Order of two Bloch levels at R in a tetragonal lattice with space group P4₂22

A particle in the infinite continuum has H = −∇² + V, with

V = −0.4 C₁ − 0.6 C₂ − 0.3 C₃ − 0.4 C₄
C₁ = cos x + cos y
C₂ = cos x cos y
C₃ = cos x cos z − cos y cos z
C₄ = sin x sin y sin z

The coordinates are the phases bᵢ·r of the cell's reciprocal basis, so ∇² = ∂x² + ∂y² + 1.5∂z², with energies in units of ħ²b₁²/2m. Reciprocal vectors G = (h, j, l) have integer entries, and |G|² = h² + j² + 1.5l².

At Bloch vector k = (1/2, 0, 1/2), sector A is even under (x, y, z) → (−x, −y, z), and odd under (−x, y, −z). Sector B is odd under (−x, −y, z) and (−x, y, −z). Bound their lowest levels, E_A and E_B, and Δ = E_B − E_A.

Bounds are rounded outwards (lower ones down, upper ones up). Percentages and bounds on Δ come from the printed numbers.

Term by term V ≥ −(0.4×2 + 0.6×1 + 0.3×2 + 0.4×1) = −2.4, and subdividing the cell proves V ≥ v = −1.41.

Sector A has symmetrized waves of kinetic energy 0.625, 1.625, 1.625, …, of which 19 are needed.

function | kinetic energy t | mean square
f₁ = cos(x/2) sin(z/2) | 0.625 | 1/4
f₂ = sin(x/2) sin y cos(z/2) | 1.625 | 1/8
f₃ = cos(x/2) cos y sin(z/2) | 1.625 | 1/8
f₄ = cos(3x/2) sin(z/2) | 2.625 | 1/4
f₅ = sin(3x/2) sin y cos(z/2) | 3.625 | 1/8
f₆ = cos(3x/2) cos y sin(z/2) | 3.625 | 1/8
f₇ = cos(x/2) sin(3z/2) | 3.625 | 1/4
f₈ = sin(x/2) sin 2y cos(z/2) | 4.625 | 1/8
f₉ = cos(x/2) cos 2y sin(z/2) | 4.625 | 1/8
f₁₀ = sin(x/2) sin y cos(3z/2) | 4.625 | 1/8
f₁₁ = cos(x/2) cos y sin(3z/2) | 4.625 | 1/8
f₁₂ = cos(3x/2) sin(3z/2) | 5.625 | 1/4
f₁₃ = sin(3x/2) sin 2y cos(z/2) | 6.625 | 1/8
f₁₄ = cos(3x/2) cos 2y sin(z/2) | 6.625 | 1/8
f₁₅ = sin(3x/2) sin y cos(3z/2) | 6.625 | 1/8
f₁₆ = cos(3x/2) cos y sin(3z/2) | 6.625 | 1/8
f₁₇ = sin(x/2) sin 2y cos(3z/2) | 7.625 | 1/8
f₁₈ = cos(x/2) cos 2y sin(3z/2) | 7.625 | 1/8
f₁₉ = sin(3x/2) sin 2y cos(3z/2) | 9.625 | 1/8

C₁f₁ = (1/2) f₁ + f₃ + (1/2) f₄
C₂f₁ = (1/2) f₃ + (1/2) f₆
C₃f₁ = −(1/4) f₁ + (1/2) f₃ − (1/4) f₄ + (1/4) f₇ − (1/2) f₁₁ + (1/4) f₁₂
C₄f₁ = (1/4) f₂ + (1/4) f₅ − (1/4) f₁₀ − (1/4) f₁₅
Vf₁ = −0.125 f₁ − 0.1 f₂ − 0.85 f₃ − 0.125 f₄ − 0.1 f₅ − 0.3 f₆ − 0.075 f₇ + 0.1 f₁₀ + 0.15 f₁₁ − 0.075 f₁₂ + 0.1 f₁₅
C₁f₃ = (1/2) f₁ + (1/2) f₃ + (1/2) f₆ + (1/2) f₉
C₂f₃ = (1/4) f₁ + (1/4) f₄ + (1/4) f₉ + (1/4) f₁₄
C₃f₃ = (1/4) f₁ − (1/4) f₃ − (1/4) f₆ − (1/4) f₇ + (1/4) f₉ + (1/4) f₁₁ + (1/4) f₁₆ − (1/4) f₁₈
C₄f₃ = (1/8) f₈ + (1/8) f₁₃ − (1/8) f₁₇ − (1/8) f₁₉
Vf₃ = −0.425 f₁ − 0.125 f₃ − 0.15 f₄ − 0.125 f₆ + 0.075 f₇ − 0.05 f₈ − 0.425 f₉ − 0.075 f₁₁ − 0.05 f₁₃ − 0.15 f₁₄ − 0.075 f₁₆ + 0.05 f₁₇ + 0.075 f₁₈ + 0.05 f₁₉

So f₁ has energy θ = 0.625 − 0.125 = 0.5, and squared couplings (after normalization) w₂ = 0.1²/2 = 0.005, w₃ = 0.85²/2 = 0.36125, w₄ = 0.125² = 0.015625, w₅ = 0.1²/2 = 0.005, w₆ = 0.3²/2 = 0.045, w₇ = 0.075² = 0.005625, w₁₀ = 0.1²/2 = 0.005, w₁₁ = 0.15²/2 = 0.01125, w₁₂ = 0.075² = 0.005625 and w₁₅ = 0.1²/2 = 0.005. Orthogonal to f₁ and f₃, H ≥ t + v ≥ 1.625 − 1.41 = 0.215. So E = 0.098 is a lower bound if the Schur complement of H − E on f₁ and f₃ is nonnegative. Each other function lowers that by at most the product of its couplings over t + v − E, which leaves 1/4 × [[a, b], [b, c]], with
a = 0.402 − 0.005/0.117 − 0.015625/1.117 − 0.055625/2.117 − 0.01625/3.117 − 0.005625/4.117 − 0.005/5.117 ≥ 0.3114
c = 0.701 − 0.0225/1.117 − 0.0134375/2.117 − 0.094375/3.117 − 0.0153125/5.117 − 0.0040625/6.117 − 0.00125/8.117 ≥ 0.6404
|b| = |−0.425 − 0.01875/1.117 − 0.013125/2.117 + 0.005625/3.117| ≤ 0.4462
As a > 0 and ac ≥ b², E_A ≥ 0.098. From above, f₁ + u f₃ has energy (0.5 − 0.85 u + 0.75 u²)/(1 + 0.5 u²), and u = 0.66 gives E_A ≤ 0.219.

Sector B starts at t = 0.625, 1.625, 1.625, …, of which 17 are needed.

function | t | mean square
g₁ = sin(x/2) cos(z/2) | 0.625 | 1/4
g₂ = cos(x/2) sin y sin(z/2) | 1.625 | 1/8
g₃ = sin(x/2) cos y cos(z/2) | 1.625 | 1/8
g₄ = sin(3x/2) cos(z/2) | 2.625 | 1/4
g₅ = cos(3x/2) sin y sin(z/2) | 3.625 | 1/8
g₆ = sin(3x/2) cos y cos(z/2) | 3.625 | 1/8
g₇ = sin(x/2) cos(3z/2) | 3.625 | 1/4
g₈ = cos(x/2) sin y sin(3z/2) | 4.625 | 1/8
g₉ = sin(x/2) cos y cos(3z/2) | 4.625 | 1/8
g₁₀ = sin(3x/2) cos(3z/2) | 5.625 | 1/4
g₁₁ = sin(5x/2) cos(z/2) | 6.625 | 1/4
g₁₂ = cos(3x/2) sin y sin(3z/2) | 6.625 | 1/8
g₁₃ = sin(3x/2) cos y cos(3z/2) | 6.625 | 1/8
g₁₄ = cos(5x/2) sin y sin(z/2) | 7.625 | 1/8
g₁₅ = sin(5x/2) cos y cos(z/2) | 7.625 | 1/8
g₁₆ = sin(5x/2) cos(3z/2) | 9.625 | 1/4
g₁₇ = cos(5x/2) sin y sin(3z/2) | 10.625 | 1/8

C₁g₁ = −(1/2) g₁ + g₃ + (1/2) g₄
C₂g₁ = −(1/2) g₃ + (1/2) g₆
C₃g₁ = −(1/4) g₁ − (1/2) g₃ + (1/4) g₄ − (1/4) g₇ − (1/2) g₉ + (1/4) g₁₀
C₄g₁ = (1/4) g₂ − (1/4) g₅ + (1/4) g₈ − (1/4) g₁₂
Vg₁ = 0.275 g₁ − 0.1 g₂ + 0.05 g₃ − 0.275 g₄ + 0.1 g₅ − 0.3 g₆ + 0.075 g₇ − 0.1 g₈ + 0.15 g₉ − 0.075 g₁₀ + 0.1 g₁₂
C₁g₄ = (1/2) g₁ + g₆ + (1/2) g₁₁
C₂g₄ = (1/2) g₃ + (1/2) g₁₅
C₃g₄ = (1/4) g₁ − (1/2) g₆ + (1/4) g₇ + (1/4) g₁₁ − (1/2) g₁₃ + (1/4) g₁₆
C₄g₄ = (1/4) g₂ + (1/4) g₈ − (1/4) g₁₄ − (1/4) g₁₇
Vg₄ = −0.275 g₁ − 0.1 g₂ − 0.3 g₃ − 0.25 g₆ − 0.075 g₇ − 0.1 g₈ − 0.275 g₁₁ + 0.15 g₁₃ + 0.1 g₁₄ − 0.3 g₁₅ − 0.075 g₁₆ + 0.1 g₁₇

Here θ = 0.625 + 0.275 = 0.9, and w₂ = 0.1²/2 = 0.005, w₃ = 0.05²/2 = 0.00125, w₄ = 0.275² = 0.075625, w₅ = 0.1²/2 = 0.005, w₆ = 0.3²/2 = 0.045, w₇ = 0.075² = 0.005625, w₈ = 0.1²/2 = 0.005, w₉ = 0.15²/2 = 0.01125, w₁₀ = 0.075² = 0.005625 and w₁₂ = 0.1²/2 = 0.005. Keeping g₁ and g₄, with E = 0.193 below 1.625 − 1.41:
a = 0.707 − 0.00625/0.022 − 0.055625/2.022 − 0.01625/3.022 − 0.005625/4.022 − 0.005/5.022 ≥ 0.3876
c = 2.432 − 0.05/0.022 − 0.036875/2.022 − 0.005/3.022 − 0.086875/5.022 − 0.05/6.022 − 0.005625/8.022 − 0.005/9.022 ≥ 0.1125
|b| = |−0.275 + 0.0025/0.022 − 0.031875/2.022 − 0.005/3.022| ≤ 0.1788
As a > 0 and ac ≥ b², E_B ≥ 0.193. From above, g₁ + u g₄ has energy (0.9 − 0.55 u + 2.625 u²)/(1 + u²), and u = 0.16 gives E_B ≤ 0.858.

So far −0.026 ≤ Δ ≤ 0.76, which leaves the order open. Now let P project on a sector's n functions of least kinetic energy, listed above or not. Ritz's upper bound ignores the rest. Schur's lower bound keeps the couplings to them, but lowers V to −1.41 among them. Aronszajn's lowers W = V + 1.41 ≥ 0 to WP(PWP)⁻¹PW, and also bounds the second level, which Temple's inequality needs.

sector | n | Ritz (upper) | Schur | Aronszajn | Temple | (upper − best lower)/splitting | time
A | 1 | 0.50 | −0.28 | −0.12 | no bound | 95% | 4 ms
A | 3 | 0.216 | 0.129 | 0.140 | 0.060 | 12% | 3 ms
A | 7 | 0.175 | 0.156 | 0.157 | 0.131 | 2.7% | 3 ms
A | 17 | 0.16175 | 0.16101 | 0.16104 | 0.15845 | 0.11% | 5 ms
A | 41 | 0.1611353 | 0.1611278 | 0.1611279 | 0.1610716 | 0.0011% | 8 ms
B | 1 | 0.90 | 0.20 | 0.20 | no bound | 107% | 4 ms
B | 3 | 0.90 | 0.68 | 0.71 | 0.54 | 29% | 3 ms
B | 7 | 0.824 | 0.811 | 0.812 | 0.760 | 1.8% | 4 ms
B | 17 | 0.81670 | 0.81583 | 0.81586 | 0.80857 | 0.13% | 5 ms
B | 41 | 0.8160094 | 0.8160001 | 0.8160002 | 0.8158305 | 0.0014% | 8 ms

Hence 0.6548649 ≤ Δ ≤ 0.6548815, and A is lower. Among all the levels at this k (uncertified), E_A is band 2 and E_B is band 4.

First-order perturbation theory gives Δ = 0.4. Second order gives 0.5 − 0.36625/1 − 0.015625/2 − 0.055625/3 − 0.01625/4 − 0.005625/5 − 0.005/6 ≈ 0.10138 for A, which is provably too low, by about 9.1% of |Δ|. For B it gives 0.9 − 0.00625/1 − 0.075625/2 − 0.055625/3 − 0.01625/4 − 0.005625/5 − 0.005/6 ≈ 0.83138, which is provably too high, by about 2.3% of |Δ|.

Against E_A ≈ 0.16113, at n = 7 the Ritz value, 0.17469, is 0.01356 too high and the Schur bound, 0.15614, is 0.00499 too low. The omitted part of the state has mean kinetic energy 5.0 and mean potential −0.2 (uncertified), where the bound assumes −1.41. Giving every omitted function the least of their kinetic energies, 4.625, makes the Schur bound 0.15339, which multiplies its error by 1.6. Using the floor −2.4 instead makes the Schur bound 0.14801, which multiplies its error by 2.6.